Choosing operators to bound an ionization energy: 6 electrons in 5 orbitals of the azide ion with its N1–N2 and N2–N3 bonds stretched to 1.35 Å

The azide ion (N₃⁻, SMILES [N-]=[N+]=[N-], with its heavy atoms numbered from the left), with its N1–N2 and N2–N3 bonds stretched from 1.16 to 1.35 Å. It lies along z. We keep 6 electrons in 5 localized RHF/6-31G orbitals, and freeze the other 16. Filled in the mean field: 1 = πx(N1–N2), 2 = πx(N2–N3), 3 = πy(N2–N3). Empty: 4 = πx*(N1–N2–N3), 5 = πy*(N1–N2–N3).

Let a_p and b_p remove an up and a down electron from orbital p, and E_pq = a_p†a_q + b_p†b_q. Then H = Σ h_pq E_pq + ½ Σ (pq|rs) (E_pq E_rs − δ_qr E_ps) is defined by these rounded integrals, with h_pq = h_qp and (pq|rs) = (qp|rs) = (rs|pq). Any others are set to zero. That can drop small repulsion integrals, apart from their mean field, which we add to h. With that and the rounding, this H is only a model of the active space. Energies are in millihartree.
h11 = −1859, h22 = −2201, h33 = −2212, h44 = −1887, h55 = −1956, h12 = −183, h14 = 250, h24 = −31, h35 = −11
(11|11) = 509, (11|22) = 300, (11|33) = 290, (11|44) = 435, (11|55) = 408, (22|22) = 509, (22|33) = 469, (22|44) = 435, (22|55) = 408, (33|33) = 509, (33|44) = 408, (33|55) = 435, (44|44) = 490, (44|55) = 456, (55|55) = 490
(12|12) = 36, (13|13) = 4, (14|14) = 134, (15|15) = 11, (23|23) = 20, (24|24) = 134, (25|25) = 11, (34|34) = 11, (35|35) = 134, (45|45) = 17
(11|12) = 14, (11|14) = 70, (11|24) = −98, (11|35) = −87, (22|12) = 14, (22|14) = −98, (22|24) = 70, (22|35) = 58, (33|12) = 14, (33|14) = −87, (33|24) = 58, (33|35) = 70, (44|12) = 31, (44|14) = −38, (44|24) = −38, (44|35) = −34, (55|12) = 27, (55|14) = −34, (55|24) = −34, (55|35) = −38
(12|14) = −47, (12|24) = −47, (12|35) = −37, (13|15) = −5, (13|25) = −5, (13|34) = −5, (13|45) = 2, (14|24) = −10, (14|35) = −13, (15|23) = −6, (15|45) = −2, (23|25) = 6, (23|34) = 6, (23|45) = 13, (24|35) = 112, (25|34) = 11, (25|45) = −2, (34|45) = −2

Let E₁ be the lowest energy of this finite-basis H for 6 electrons with total spin 0 (sector 1), and E₂ that for 5 electrons with total spin 1/2 (sector 2), in the same orbitals. To bound E₂ − E₁ we need both energies from both sides. ⟨H⟩ is linear in the moments γ_pq = ⟨E_pq⟩ and Γ(pq|rs) = ⟨E_pq E_rs⟩ − δ_qr γ_ps, the spin-free one- and two-electron reduced density matrices (RDMs). As H is real, we can take the state to be real, with γ_pq = γ_qp and Γ(pq|rs) = Γ(rs|pq) = Γ(qp|sr). Minimizing ⟨H⟩ over all values of the moments that meet a chosen set of necessary conditions is a semidefinite program, and gives a lower bound (the variational 2-RDM method, or bootstrap).

Our operators are the excitations E_pq, the triplet excitations M_pq = √6 b_p†a_q, the singlet pairs S_pq = b_q a_p + b_p a_q, the triplet pairs T_pq = √6 a_q a_p, the hole pairs S† and T†, and c_p = √2 a_p and c†. The square roots only clear fractions. Averaging a state over all directions of its spin leaves γ and Γ unchanged, so we always do so, for trial states too. Then γ and Γ determine the averages of our operators' products. Normal ordering gives
⟨E_pq†E_rs⟩ = δ_pr γ_qs + Γ(qp|rs)
⟨M_pq†M_rs⟩ = 3δ_pr γ_qs − Γ(qp|rs) − 2Γ(qs|rp)
⟨S_pq†S_rs⟩ = Γ(pr|qs) + Γ(ps|qr)
For holes, add 2δ_pq w_rs + 2δ_rs w_pq − δ_ps w_rq − δ_rq w_ps to each Γ(pq|rs), where w = δ − γ.

The N-representability conditions that we impose are:
- Sum rules, two for the number of electrons and one for the total spin: in sector 1, Σ γ_pp = 6, Σ_r Γ(pq|rr) = 5γ_pq and Σ_r Γ(pr|rq) = −γ_pq, and in sector 2, Σ γ_pp = 5, Σ_r Γ(pq|rr) = 4γ_pq and Σ Γ(pq|qp) = −4.
- Box bounds: 0 ≤ γ_pp ≤ 2, 0 ≤ Γ(pp|qq) ≤ 4, and any other γ is within ±1 and Γ within ±2.
- ⟨A†A⟩ ≥ 0 for each single operator A above.
- The square O†O has ⟨O†O⟩ ≥ 0 for every real combination O of the operators in a chosen basis, so that their moment matrix ⟨A†B⟩ is positive semidefinite. It has a block for each type of operator, and the constant 1 counts as type E. Complete blocks give the P (S, T), Q (S†, T†) and G (E, M) conditions.

This H is small enough to diagonalize, so we do that first. To make a trial state for each sector, we take the main kets of its exact lowest state, and optimize and round their amplitudes. Each trial state, which we don't normalize, gives an upper bound. In its kets, pq creates the singlet pair a_p†b_q† + a_q†b_p†, pp creates a_p†b_p†, and a lone p creates a_p†.
ψ₁ = 100|11 22 33⟩ − 19|22 33 44⟩ − 15|11 22 55⟩ − 13|11 33 44⟩ − 8|11 24 35⟩ − 5|11 22 35⟩ − 5|12 33 44⟩ − 5|14 22 33⟩ − 4|11 35 44⟩ + 4|22 44 55⟩ − 3|11 24 55⟩ − 3|12 35 44⟩ + 3|22 35 44⟩ + 2|11 23 45⟩ + 2|14 22 35⟩ + 2|14 22 55⟩
Its energy is U₁ ≈ −7006.916, and its correlation energy, counted from its first ket, is 106. The orbitals hold 1.92, 1.93, 1.91, 0.16 and 0.09 electrons, each rounded separately.

ψ₂ = 50|22 33 1⟩ − 41|11 33 2⟩ + 13|22 33 4⟩ − 8|11 33 4⟩ − 8|22 55 1⟩ − 8|33 44 1⟩ + 8|33 44 2⟩ + 6|11 55 2⟩ − 6|24 33 1⟩ + 4|11 35 4⟩ + 4|11 55 4⟩ − 4|22 35 1⟩ − 4|24 35 1⟩ + 3|44 55 1⟩ + 2|11 23 5⟩ + 2|23 45 1⟩ − |14 35 2⟩ − |14 55 2⟩ + |35 44 1⟩
Its energy is U₂ ≈ −6932.384, and its correlation energy, counted from the determinant of its most occupied natural orbitals, is 116. The orbitals hold 1.33, 1.52, 1.91, 0.15 and 0.09 electrons. We also solve each sector with complete blocks beforehand, and use those bounds and the exact energies to decide when to stop.

Each sector's gap is its U minus its lower bound, a gain is a rise of that bound, and the window on E₂ − E₁ is the sum of the two gaps. We use one basis for both sectors. We start from 10 operators, and add 23 by a quick search in sector 1 that, after each solve, takes the candidate with the highest estimated gain per operator. That gives this basis:
Complete blocks: T
Block E: E11, E12, E14, E21, E22, E24, E33, E35, E41, E42, E44, E53, E55
Block M: M23, M25, M31, M32, M34, M43, M52
Block S: S11, S44, S55
The bounds are then −7206.8 and −7177.1.

At each step we look for single operators or groups of up to three that would rule out either sector's minimizer, and shortlist them by cheap estimates that use the trial states. We try each candidate by solving both sectors again, and keep the one that narrows the window most per operator. Those that we show or work through are picked afterwards: the winner, the best for each sector alone, and a sample that favours the better ones. We give each with the lowest eigenvalue that its block would have at each sector's minimizer. It can gain only where that is negative. Choices are made before rounding, and ties or very near ties are broken arbitrarily. Gains, losses and computed bounds follow from the rounded gaps, so a very small gain or loss shows as zero. Moments, matrix entries, weights and other diagnostics are each rounded from unrounded values, so they can disagree in the last digits, or show as zero when small. Numbers are computed in floating point unless they are called proved. Proved bounds are rounded outwards, and their differences come from the printed numbers. By the minimizer we mean the optimal moments, taken near their analytic centre if they aren't unique.

The dual solution is a certificate: it writes ⟨H⟩ as the bound plus nonnegative terms, such as weighted squares. A term's slack is its value in ψ, so the slacks add up to the gap and show where the bound, or ψ, falls short. In a tight certificate, an operator's square can therefore have a large weight only if the operator nearly annihilates ψ. A certificate's split into squares isn't unique, so squares that we quote in different places can come from different splits.

Step 1. The gaps are 199.9 and 244.7. We try 17 candidates, and show 8.
Sector 2. Terms with most slack, taking at most one from each block: the square of E35 + 0.92 E24 + 0.66 E53 + 0.63 E42 + … with weight 97 has 43; the square of T45 − 0.76 T23 − 0.6 T15 + 0.36 T25 + … with weight 10 has 37; 10(2 − Γ(13|15)) has 20.
The minimizer in sector 2 has Γ(13|15) = 2 (0.00 in ψ₂; coefficient −10 in ⟨H⟩, counting every term with this moment), γ11 = 1.36, γ55 = 0.43, Γ(13|31) = −1.35 and Γ(15|51) = −0.34. For O = E15 − E31,
⟨O†O⟩ = [γ55 + Γ(15|51)] + [γ11 + Γ(13|31)] − 2Γ(13|15) = 0.09 + 0.01 − 4.00 = −3.90, against 0.09 in ψ₂.
add | eigenvalue in sector 1 | in sector 2 | gain in sector 1 | in sector 2
E15, E31 | −1.9 | −2.0 | 19.3 | 19.6
M13 | −5.7 | −5.1 | 17.3 | 25.4
M13, M15, M54 | −13 | −13 | 76.9 | 103.9
M15 | −8.1 | −7.9 | 35.1 | 30.9
M45 | −8.6 | −9.0 | 24.9 | 26.1
S14 | −3.7 | −4.0 | 8.5 | 8.3
S24 | −3.7 | −3.8 | 9.7 | 8.5
S11†, S35† | −3.7 | −3.3 | 18.9 | 16.4
We keep M15, which moves an electron from πy*(N1–N2–N3) to πx(N1–N2) and flips its spin. Since M15 puts an electron into the nearly full πx(N1–N2), it nearly annihilates ψ₁, and its square averages to only 0.022 there. The new certificate in sector 1 has M15 in the square of M15 + 0.5 M23 − 0.34 M25 + 0.16 M31 + …, with weight 10, and its cross terms with M15 supply all of the coefficient −10 of Γ(13|15) in ⟨H⟩.

Step 2. The gaps are 164.8 and 213.8. We try 15 candidates, and show 7.
Sector 1. Slack in each block or other part of the certificate, leaving out any that rounds to zero: box bounds 32, single operators 8, E 79, M 18, S 6, T 22.
Sector 1. Terms with most slack: the square of E24 − 0.86 E11 + 0.78 E35 + 0.56 E42 + … with weight 97 has 29; the square of T45 + 0.76 T25 − 0.6 T15 − 0.35 T23 + … with weight 11 has 17; the square of M31 − 0.9 M34 − 0.65 M25 − 0.58 M32 + … with weight 4.6 has 13.
Sector 2. Slack by part: box bounds 32, single operators 22, E 82, M 25, S 4, T 49.
The minimizer in sector 1 has Γ(15|45) = 2 (0.00 in ψ₁; coefficient −4 in ⟨H⟩), Γ(11|44) = 0.60, Γ(14|41) = −0.11 and Γ(55|55) = 0.20. For O = S14 − S55,
⟨O†O⟩ = [Γ(11|44) + Γ(14|41)] + 2Γ(55|55) − 4Γ(15|45) = 0.49 + 0.40 − 8.00 = −7.11, against 0.18 in ψ₁.
add | eigenvalue 1 | eigenvalue 2 | gain 1 | gain 2
E25, E43, E54 | −3.0 | −3.3 | 24.9 | 38.7
M13 | −5.7 | −5.5 | 19.0 | 40.1
M45 | −6.8 | −7.4 | 22.4 | 19.4
M54 | −8.8 | −9.3 | 21.9 | 29.6
S14 | −3.6 | −4.0 | 8.0 | 8.3
S22 | −0.68 | −1.5 | 8.3 | 26.7
S33 | −2.7 | −3.3 | 20.8 | 21.4
We keep M13, which moves an electron from πy(N2–N3) to πx(N1–N2) and flips its spin. To see why M23 and M13 go together, note that M23|11 33 2⟩ = M13|22 33 1⟩. These kets have amplitudes −41 and 50 in ψ₂, so they cancel in M23 + 0.82 M13. Its square averages to 0.56 in ψ₂, against 1.3 for M23 alone. The new certificate in sector 2 has M13 in the square of M13 + 0.91 M23 + 0.48 M15 − 0.06 M31 + …, with weight 11, and its cross terms with M13 supply all of the coefficient 4 of Γ(13|13) in ⟨H⟩.

Step 3. The gaps are 145.8 and 173.7. We try 13 candidates, and show 6.
Sector 2. Terms with most slack: the square of E35 + 0.92 E24 − 0.63 E11 + 0.6 E42 + … with weight 106 has 35; the square of T45 − 0.51 T23 − 0.27 T34 + 0.23 T25 + … with weight 12 has 20.
The minimizer in sector 1 has Γ(15|45) = 2 (0.00 in ψ₁; coefficient −4 in ⟨H⟩), γ44 = 0.41, γ55 = 0.26, Γ(11|55) = 0.29, Γ(15|51) = −0.21, Γ(44|55) = 0.24 and Γ(45|54) = −0.24. For O = M15 + M54,
⟨O†O⟩ = [3γ55 − 2Γ(11|55) − Γ(15|51)] + [3γ44 − 2Γ(44|55) − Γ(45|54)] − 6Γ(15|45) = 0.41 + 0.99 − 12.00 = −10.60, against 0.4 in ψ₁.
add | eigenvalue 1 | eigenvalue 2 | gain 1 | gain 2
M45 | −6.8 | −7.1 | 26.3 | 28.6
M54 | −8.7 | −9.0 | 22.8 | 32.9
S14 | −3.6 | −4.0 | 7.8 | 8.2
S22 | −0.80 | −1.6 | 9.5 | 19.8
S24 | −3.6 | −3.8 | 9.1 | 8.4
S14†, S24†, S55† | −4.1 | −4.2 | 13.5 | 12.5
We keep M54, which moves an electron from πx*(N1–N2–N3) to πy*(N1–N2–N3) and flips its spin.

Step 4. The gaps are 123.0 and 140.8. We try 15 candidates, and show 6.
Sector 2. Slack by part: single operators 18, E 75, M 36, S 4, T 8.
The minimizer in sector 1 has Γ(15|15) = −0.607 (0.00 in ψ₁; coefficient 11 in ⟨H⟩), Γ(11|11) = 1.73, Γ(12|14) = 0.17, Γ(22|44) = 0.57, Γ(24|42) = 0.04, Γ(25|45) = 0.073 and Γ(55|55) = 0.213. For O = S55 + 0.4 S11 − 0.4 S24,
⟨O†O⟩ = 2Γ(55|55) + 0.32Γ(11|11) + 0.16[Γ(22|44) + Γ(24|42)] + 1.6Γ(15|15) − 1.6Γ(25|45) − 0.64Γ(12|14) = 0.426 + 0.554 + 0.098 − 0.971 − 0.117 − 0.109 = −0.119, against 0.72 in ψ₁.
add | eigenvalue 1 | eigenvalue 2 | gain 1 | gain 2
M45 | −1.3 | −0.66 | 15.5 | 9.8
S22 | −0.75 | −1.4 | 9.2 | 19.4
S22, S33, S35 | −1.4 | −2.1 | 27.4 | 41.8
S24 | −0.14 | −0.11 | 1.7 | 0.8
S33 | −0.90 | −1.3 | 15.1 | 18.9
T14†, T24† | −0.69 | −0.61 | 19.1 | 11.2
We keep S33, which takes a singlet pair from πy(N2–N3). The new certificate in sector 2 has S33 in the square of S55 + 0.8 S44 + 0.63 S33 + 0.5 S11, with weight 9.2, and its cross terms with S33 supply 23 of the coefficient 134 of Γ(35|35) in ⟨H⟩.

Step 5. The gaps are 107.9 and 121.9. We try 15 candidates, and show 7.
Sector 1. Slack by part: single operators 8, E 63, M 14, S 12, T 11.
Sector 1. Terms with most slack: the square of E24 − 0.82 E11 + 0.68 E35 + 0.62 E22 + … with weight 89 has 25; the square of S55 + 0.66 S44 + 0.49 S33 + 0.28 S11 with weight 17 has 10; the square of T25 + 0.79 T45 + 0.49 T34 − 0.22 T15 + … with weight 13 has 8.
Sector 2. Terms with most slack: the square of E24 + 0.76 E35 + 0.69 E42 − 0.52 E21 + … with weight 91 has 25; the square of M25 − 0.78 M23 + 0.6 M54 + 0.33 M34 + … with weight 12 has 14; the square of S44 + 0.79 S55 + 0.61 S11 + 0.58 S33 with weight 10 has 11.
The minimizer in sector 2 has Γ(24|24) = −0.93 (−0.18 in ψ₂; coefficient 134 in ⟨H⟩), Γ(11|11) = 0.84, Γ(12|12) = −0.38, Γ(14|14) = −0.44, Γ(22|22) = 0.90 and Γ(44|44) = 0.30. For O = S44 + 0.7 S22 + 0.5 S11,
⟨O†O⟩ = 2Γ(44|44) + 0.98Γ(22|22) + 0.5Γ(11|11) + 2.8Γ(24|24) + 2Γ(14|14) + 1.4Γ(12|12) = 0.60 + 0.88 + 0.42 − 2.60 − 0.88 − 0.53 = −2.11, against 0.77 in ψ₂.
add | eigenvalue 1 | eigenvalue 2 | gain 1 | gain 2
E25, E43 | −0.46 | −0.77 | 8.4 | 14.7
M24, M35 | −1.1 | −0.82 | 11.3 | 6.9
M45 | −1.2 | −0.67 | 10.9 | 7.8
S22 | −0.60 | −1.4 | 9.1 | 21.3
S15†, S25†, S34† | −1.1 | −0.95 | 19.4 | 10.5
S25†, S34† | −0.58 | −0.43 | 11.5 | 7.5
T14†, T24† | −0.65 | −0.58 | 16.2 | 9.5
We keep S22, which takes a singlet pair from πx(N2–N3).

Step 6. The gaps are 98.8 and 100.6. We try 14 candidates, and show 8.
The minimizer in sector 1 has Γ(34|54) = 0.48 (0.00 in ψ₁; coefficient −4 in ⟨H⟩), γ44 = 0.37, γ55 = 0.27, Γ(33|44) = 0.52, Γ(34|43) = −0.35, Γ(44|55) = 0.12 and Γ(45|54) = −0.12. For O = M34 + 0.9 M45,
⟨O†O⟩ = [3γ44 − 2Γ(33|44) − Γ(34|43)] + 0.81[3γ55 − 2Γ(44|55) − Γ(45|54)] − 5.4Γ(34|54) = 0.42 + 0.56 − 2.59 = −1.61, against 0.23 in ψ₁.
add | eigenvalue 1 | eigenvalue 2 | gain 1 | gain 2
M14, M24, M35 | −1.4 | −0.92 | 9.7 | 4.6
M45 | −1.3 | −0.65 | 11.2 | 6.0
M51 | −0.077 | −0.14 | 0.9 | 1.6
S12 | −0.019 | −0.14 | 0.1 | 0.5
S35 | −0.74 | −0.30 | 3.2 | 1.6
S15†, S23†, S45† | −0.67 | −1.0 | 17.3 | 21.0
S15†, S25†, S34† | −1.0 | −0.78 | 18.9 | 8.8
T15†, T25†, T34† | −0.65 | −0.011 | 10.3 | 0.0
We keep M45, which moves an electron from πy*(N1–N2–N3) to πx*(N1–N2–N3) and flips its spin. Since M45 takes an electron from the nearly empty πy*(N1–N2–N3), it nearly annihilates ψ₁, and its square averages to only 0.17 there. The new certificate in sector 1 has M45 in the square of M23 − 0.87 M25 − 0.63 M45 + 0.61 M13 + …, with weight 10, and its cross terms with M45 supply 13 of the coefficient 26 of Γ(23|54) in ⟨H⟩.

Step 7. The gaps are 87.6 and 94.6. We try 13 candidates, and show 7.
The minimizer in sector 2 has Γ(13|52) = 0.66 (0.00 in ψ₂; coefficient −10 in ⟨H⟩) and Γ(25|34) = −0.70 (0.07 in ψ₂; coefficient 22 in ⟨H⟩). For A = S23†, B = S15† and C = S45†,
⟨A†A⟩ = 2 − γ22 − γ33 + Γ(22|33) + Γ(23|32) = 0
⟨A†B⟩ = Γ(12|53) + Γ(13|52) = 0.67, ⟨B†B⟩ = 2 − γ11 − γ55 + Γ(11|55) + Γ(15|51) = 0.38
⟨A†C⟩ = Γ(24|35) + Γ(25|34) = −0.97, ⟨B†C⟩ = −γ14 + Γ(14|55) + Γ(15|54) = 0.33, ⟨C†C⟩ = 2 − γ44 − γ55 + Γ(44|55) + Γ(45|54) = 1.47
So O = A − 0.6B + 0.5C has ⟨O†O⟩ = −1.5, against 0.48 in ψ₂.
add | eigenvalue 1 | eigenvalue 2 | gain 1 | gain 2
E13, E23, E45 | −0.77 | −0.49 | 17.1 | 6.2
M11, M21, M35 | −1.0 | −1.0 | 11.2 | 5.3
S12 | −0.025 | −0.054 | 0.2 | 0.1
S14 | −0.16 | −0.46 | 1.1 | 3.5
S13†, S23† | −0.42 | −0.14 | 11.6 | 0.5
S15†, S23†, S45† | −0.57 | −0.91 | 15.7 | 19.5
T14†, T24† | −0.60 | −0.23 | 13.1 | 2.1
We keep S15†, S23† and S45†.

Step 8. The gaps are 71.9 and 75.1. We try 16 candidates, and show 6.
Sector 1. Slack by part: single operators 3, E 46, M 10, S 9, S† 1, T 3.
Sector 1. Terms with most slack: the square of E14 − 0.53 E12 + 0.49 E11 + 0.38 E41 + … with weight 112 has 19; the square of S44 + 0.85 S55 + 0.38 S33 + 0.37 S11 + … with weight 13 has 8; the square of M32 − 0.95 M31 − 0.21 M25 − 0.15 M34 + … with weight 15 has 6.
Sector 1. The off-diagonal moments that lower the minimizer's energy most, relative to ψ₁, are γ12 = 0.22 (0.04 in ψ₁; coefficient −366 in ⟨H⟩), Γ(35|35) = −0.58 (−0.28 in ψ₁; coefficient 134 in ⟨H⟩), Γ(14|14) = −0.56 (−0.35 in ψ₁; coefficient 134 in ⟨H⟩) and Γ(14|22) = −0.03 (−0.16 in ψ₁; coefficient −196 in ⟨H⟩).
The minimizer in sector 2 has Γ(23|34) = −0.49 (0.04 in ψ₂; coefficient 12 in ⟨H⟩) and Γ(22|33) = 2.39 (2.95 in ψ₂). For A = S23† and B = S34†,
⟨A†A⟩ = 2 − γ22 − γ33 + Γ(22|33) + Γ(23|32) = 0.06
⟨A†B⟩ = −γ24 + Γ(23|34) + Γ(24|33) = −0.36, ⟨B†B⟩ = 2 − γ33 − γ44 + Γ(33|44) + Γ(34|43) = 0.16
So O = A + 0.9B has ⟨O†O⟩ = −0.46, against 0.067 in ψ₂.
add | eigenvalue 1 | eigenvalue 2 | gain 1 | gain 2
E13, E23, E25 | −0.50 | −0.61 | 8.3 | 6.6
M51 | −0.045 | −0.16 | 0.5 | 1.2
S35 | −0.059 | −0.14 | 0.8 | 1.8
S13† | −0.52 | −0.57 | 8.3 | 2.0
S25† | −0.29 | −0.48 | 6.6 | 6.8
S34† | −0.15 | −0.30 | 0.6 | 1.8
We keep S25†, which puts a singlet pair into πx(N2–N3) and πy*(N1–N2–N3). Note that S25†|11 33 2⟩ = S15†|22 33 1⟩. These kets have amplitudes −41 and 50 in ψ₂, so they cancel in S25† + 0.82 S15†. Its square averages to 0.18 in ψ₂, against 0.43 for S25† alone. The new certificate in sector 2 has S25† in the square of S25† + 0.83 S23† + 0.76 S15† + 0.09 S45†, with weight 13, and its cross terms with S25† supply 21 of the coefficient 116 of Γ(22|35) in ⟨H⟩.

Step 9. The gaps are 65.3 and 68.3. We try 15 candidates, and show 7.
Sector 2. Terms with most slack: the square of E35 + 0.87 E24 − 0.66 E11 + 0.49 E42 + … with weight 116 has 16; the square of S44 + 0.74 S55 + 0.41 S11 + 0.35 S33 + … with weight 18 has 6.
Sector 2. Off the diagonal, the energy is lowered most by γ14 = −0.04 (0.07 in ψ₂; coefficient 500 in ⟨H⟩), Γ(14|14) = −0.38 (−0.13 in ψ₂; coefficient 134 in ⟨H⟩) and Γ(35|35) = −0.49 (−0.29 in ψ₂; coefficient 134 in ⟨H⟩).
The minimizer in sector 2 has Γ(33|33) = 1.47 (1.88 in ψ₂), Γ(23|23) = −0.15 (0.00 in ψ₂; coefficient 20 in ⟨H⟩), γ22 = 1.43, γ33 = 1.73, γ55 = 0.20, Γ(22|22) = 1.01, Γ(25|25) = −0.04, Γ(35|35) = −0.49 and Γ(55|55) = 0.17. For O = S33† + 0.5 S22† + 0.3 S55†,
⟨O†O⟩ = [4 − 4γ33 + 2Γ(33|33)] + 0.25[4 − 4γ22 + 2Γ(22|22)] + 0.09[4 − 4γ55 + 2Γ(55|55)] + 2Γ(23|23) + 1.2Γ(35|35) + 0.6Γ(25|25) = 0.02 + 0.08 + 0.32 − 0.30 − 0.59 − 0.02 = −0.49, against 0.13 in ψ₂.
add | eigenvalue 1 | eigenvalue 2 | gain 1 | gain 2
E23, E45 | −0.29 | −0.15 | 6.4 | 2.0
M21, M33, M35 | −1.1 | −0.24 | 6.6 | 0.2
M51 | −0.035 | −0.090 | 0.0 | 0.5
S14 | −0.13 | −0.29 | 0.8 | 1.0
S13† | −0.46 | −0.42 | 7.1 | 4.5
S22†, S33†, S55† | −0.20 | −0.40 | 1.8 | 2.5
T14†, T24† | −0.42 | −0.29 | 7.3 | 2.5
We keep S13†, which puts a singlet pair into πx(N1–N2) and πy(N2–N3).

Step 10. The gaps are 58.2 and 63.8. We try 14 candidates, and show 7.
The minimizer in sector 1 has Γ(23|54) = −0.41 (−0.06 in ψ₁; coefficient 26 in ⟨H⟩) and Γ(34|43) = −0.32 (−0.14 in ψ₁; coefficient 11 in ⟨H⟩). For A = S34† and B = S25†,
⟨A†A⟩ = 2 − γ33 − γ44 + Γ(33|44) + Γ(34|43) = 0
⟨A†B⟩ = Γ(23|54) + Γ(24|53) = −0.24, ⟨B†B⟩ = 2 − γ22 − γ55 + Γ(22|55) + Γ(25|52) = 0.08
So O = A + 0.8B has ⟨O†O⟩ = −0.33, against 0.14 in ψ₁.
add | eigenvalue 1 | eigenvalue 2 | gain 1 | gain 2
E13, E23, E45 | −0.38 | −0.29 | 7.7 | 4.1
S12 | −0.011 | −0.058 | 0.2 | 0.1
S14, S24 | −0.15 | −0.33 | 3.1 | 5.2
S24 | −0.15 | −0.17 | 1.5 | 0.4
S35 | −0.041 | −0.092 | 0.7 | 1.9
S34† | −0.31 | −0.25 | 6.2 | 4.8
T25†, T34† | −0.24 | 0.39 | 4.8 | 0.0
We keep S34†, which puts a singlet pair into πy(N2–N3) and πx*(N1–N2–N3). The new certificate in sector 1 has S34† in the square of S34† + 0.43 S25† − 0.21 S13† + 0.19 S23† + …, with weight 36, and its cross terms with S34† supply −14 of the coefficient −62 of γ24 in ⟨H⟩.

Step 11. The gaps are 52.0 and 59.0. We try 12 candidates, and show 9.
The minimizer in sector 1 has Γ(33|33) = 1.74 (1.87 in ψ₁), Γ(35|35) = −0.49 (−0.28 in ψ₁; coefficient 134 in ⟨H⟩), γ33 = 1.870, γ55 = 0.15 and Γ(55|55) = 0.15. For O = S33† + 0.2 S55†,
⟨O†O⟩ = [4 − 4γ33 + 2Γ(33|33)] + 0.04[4 − 4γ55 + 2Γ(55|55)] + 0.8Γ(35|35) = 0.00 + 0.15 − 0.39 = −0.24, against 0.019 in ψ₁.
add | eigenvalue 1 | eigenvalue 2 | gain 1 | gain 2
M35, M41, M53 | −0.35 | −0.21 | 5.0 | 1.3
M51 | −0.052 | −0.061 | 0.3 | 0.7
S14 | −0.057 | −0.073 | 0.6 | 0.1
S14, S24 | −0.10 | −0.27 | 2.1 | 4.5
S24 | −0.10 | −0.16 | 1.2 | 0.6
S35 | −0.055 | −0.093 | 1.0 | 2.0
S14†, S33†, S55† | −0.26 | −0.31 | 5.8 | 2.6
S22†, S33†, S55† | −0.25 | −0.30 | 5.3 | 2.0
S33†, S55† | −0.24 | −0.27 | 5.0 | 1.7
We keep S33† and S55†. Note that S33†|11 22 55⟩ = S55†|11 22 33⟩. These kets have amplitudes −15 and 100 in ψ₁, so they cancel in S33† + 0.15 S55†. Its square averages to 0.010 in ψ₁, against 0.094 for S33† alone. The new certificate in sector 1 has S55† in the square of S33† + 0.22 S55†, with weight 27, and its cross terms with S55† supply 24 of the coefficient 134 of Γ(35|35) in ⟨H⟩.

Step 12. The gaps are 47.0 and 57.3. We try 20 candidates, and show 12.
Sector 1. Off the diagonal, the energy is lowered most by γ12 = 0.11 (0.04 in ψ₁; coefficient −366 in ⟨H⟩), Γ(24|24) = −0.40 (−0.22 in ψ₁; coefficient 134 in ⟨H⟩), Γ(14|33) = −0.02 (−0.15 in ψ₁; coefficient −174 in ⟨H⟩) and Γ(14|22) = −0.07 (−0.16 in ψ₁; coefficient −196 in ⟨H⟩).
Sector 2. Slack by part: single operators 10, E 23, M 10, S 5, S† 6, T 3.
The minimizer in sector 2 has Γ(35|55) = 0.093 (0.02 in ψ₂; coefficient −76 in ⟨H⟩), Γ(35|35) = −0.47 (−0.29 in ψ₂; coefficient 134 in ⟨H⟩), Γ(33|33) = 1.75, Γ(33|35) = −0.07, Γ(33|55) = 0.06, Γ(35|53) = 0.05 and Γ(55|55) = 0.141. For O = S55 − 0.8 S35 + 0.2 S33,
⟨O†O⟩ = 2Γ(55|55) + 0.64[Γ(33|55) + Γ(35|53)] + 0.08Γ(33|33) − 3.2Γ(35|55) + 0.8Γ(35|35) − 0.64Γ(33|35) = 0.282 + 0.070 + 0.140 − 0.298 − 0.376 + 0.045 = −0.137, against 0.046 in ψ₂.
add | eigenvalue 1 | eigenvalue 2 | gain 1 | gain 2
S14, S24 | −0.11 | −0.25 | 2.2 | 5.1
S24 | −0.11 | −0.17 | 1.5 | 0.5
S35 | −0.076 | −0.11 | 1.2 | 2.3
S11†, S22†, S44† | −0.42 | −0.30 | 7.3 | 1.1
S11†, S24†, S44† | −0.44 | −0.090 | 6.1 | 1.1
S11†, S44† | −0.36 | −0.074 | 3.1 | 0.3
S12† | −0.074 | −0.059 | 0.4 | 0.2
S14† | −0.077 | −0.10 | 0.8 | 0.9
S22†, S24†, S35† | −0.22 | −0.32 | 5.6 | 6.7
S24† | −0.060 | −0.087 | 1.0 | 0.7
S35† | −0.056 | −0.10 | 1.3 | 2.2
S44† | −0.010 | −0.000079 | 0.1 | 0.0
We keep S22†, S24† and S35†.

Step 13. The gaps are 41.4 and 50.6. We try 16 candidates, and show 9.
The minimizer in sector 1 has Γ(24|24) = −0.42 (−0.22 in ψ₁; coefficient 134 in ⟨H⟩), Γ(22|22) = 1.77 (1.89 in ψ₁), Γ(11|11) = 1.76 (1.90 in ψ₁), γ11 = 1.85, γ22 = 1.87, γ44 = 0.26, Γ(12|12) = 0.04, Γ(14|14) = −0.46 and Γ(44|44) = 0.23. For O = S22† + 0.9 S11† + 0.5 S44†,
⟨O†O⟩ = [4 − 4γ22 + 2Γ(22|22)] + 0.81[4 − 4γ11 + 2Γ(11|11)] + 0.25[4 − 4γ44 + 2Γ(44|44)] + 3.6Γ(12|12) + 2Γ(24|24) + 1.8Γ(14|14) = 0.06 + 0.10 + 0.86 + 0.14 − 0.84 − 0.83 = −0.51, against 0.15 in ψ₁.
add | eigenvalue 1 | eigenvalue 2 | gain 1 | gain 2
S14 | −0.092 | −0.15 | 0.8 | 0.2
S24 | −0.071 | −0.16 | 1.0 | 0.5
S11† | −0.27 | −0.23 | 2.4 | 0.5
S11†, S12†, S44† | −0.45 | −0.35 | 13.4 | 2.6
S11†, S44† | −0.44 | −0.32 | 12.3 | 1.5
S12† | −0.087 | −0.011 | 0.9 | 0.1
S14† | −0.083 | −0.054 | 0.8 | 0.1
S44† | −0.18 | −0.014 | 3.8 | 0.2
T14†, T24† | −0.12 | −0.22 | 1.6 | 3.2
We keep S11† and S44†. Note that S11†|22 33 44⟩ = S44†|11 22 33⟩. These kets have amplitudes −19 and 100 in ψ₁, so they cancel in S11† + 0.19 S44†. Its square averages to 0.0034 in ψ₁, against 0.14 for S11† alone. The new certificate in sector 1 has S44† in the square of S22† + 0.98 S11† + 0.42 S44† + 0.22 S33† + …, with weight 27, and its cross terms with S44† supply 45 of the coefficient 134 of Γ(24|24) in ⟨H⟩.

With 19 operators added, the gaps are 29.12 and 49.1. We stop here to keep the program small. Complete blocks would leave 8.93 and 20.75. This is what each of the earlier choices is now worth:
operators | loss in sector 1 if removed | in sector 2
M15 | 11.1 | 10.5
M13 | 4.6 | 6.0
M54 | 9.6 | 9.6
S33 | 0.33 | 1.9
S22 | 0.31 | 4.1
M45 | 2.4 | 3.6
S15†, S23†, S45† | 26.0 | 28.7
S25† | 8.1 | 6.2
S13† | 9.9 | 6.3
S34† | 4.9 | 3.6
S33†, S55† | 10.4 | 9.1
S22†, S24†, S35† | 14.8 | 7.9

The sum-of-squares certificate for the conditions that we chose, rounded to rational numbers and verified in exact arithmetic, proves E₁ ≥ −7036.05. These are some of its main squares:
weight | operator | slack
175 | E35 + 0.49 E24 − 0.34 E11 + 0.3 E42 + … | 4.9
157 | E14 + 0.5 E11 − 0.34 E12 + 0.27 E41 + … | 8.8
109 | E24 − 0.35 E11 + 0.3 E33 − 0.28 E21 + … | 3.2
49 | S22† + 0.44 S24† + 0.23 S11† + 0.23 S44† + … | 1.0
Note that E35|11 24 35⟩ = 2 E42|11 22 33⟩ and E35|11 23 45⟩ = −E42|11 22 33⟩. In ψ₁, |11 24 35⟩, |11 23 45⟩ and |11 22 33⟩ have amplitudes −8, 2 and 100, so they cancel in E35 + 0.18 E42. Its square averages to 0.077 in ψ₁, against 0.13 for E35 alone.

The sum-of-squares certificate for the conditions that we chose, rounded to rational numbers and verified in exact arithmetic, proves E₂ ≥ −6981.5. These are some of its main squares:
weight | operator | slack
143 | E14 + 0.57 E11 − 0.36 E12 + 0.33 E41 + … | 4.9
127 | E35 + 0.74 E24 + 0.43 E42 + 0.37 E53 + … | 9.0
54 | E24 − 0.44 E21 − 0.44 E11 + 0.37 E33 + … | 3.0
21 | E11 − 0.74 E12 + 0.56 E21 + 0.45 E41 + … | 1.7

With the trial states, we have proved −7036.1 ≤ E₁ ≤ −7006.9 and −6981.5 ≤ E₂ ≤ −6932.3, and so 25.4 ≤ E₂ − E₁ ≤ 103.8. In particular, sector 1 is the lower. This holds for this rounded H, and is not a bound for the real molecule. Our earlier diagonalization gave E₂ − E₁ ≈ 72.9.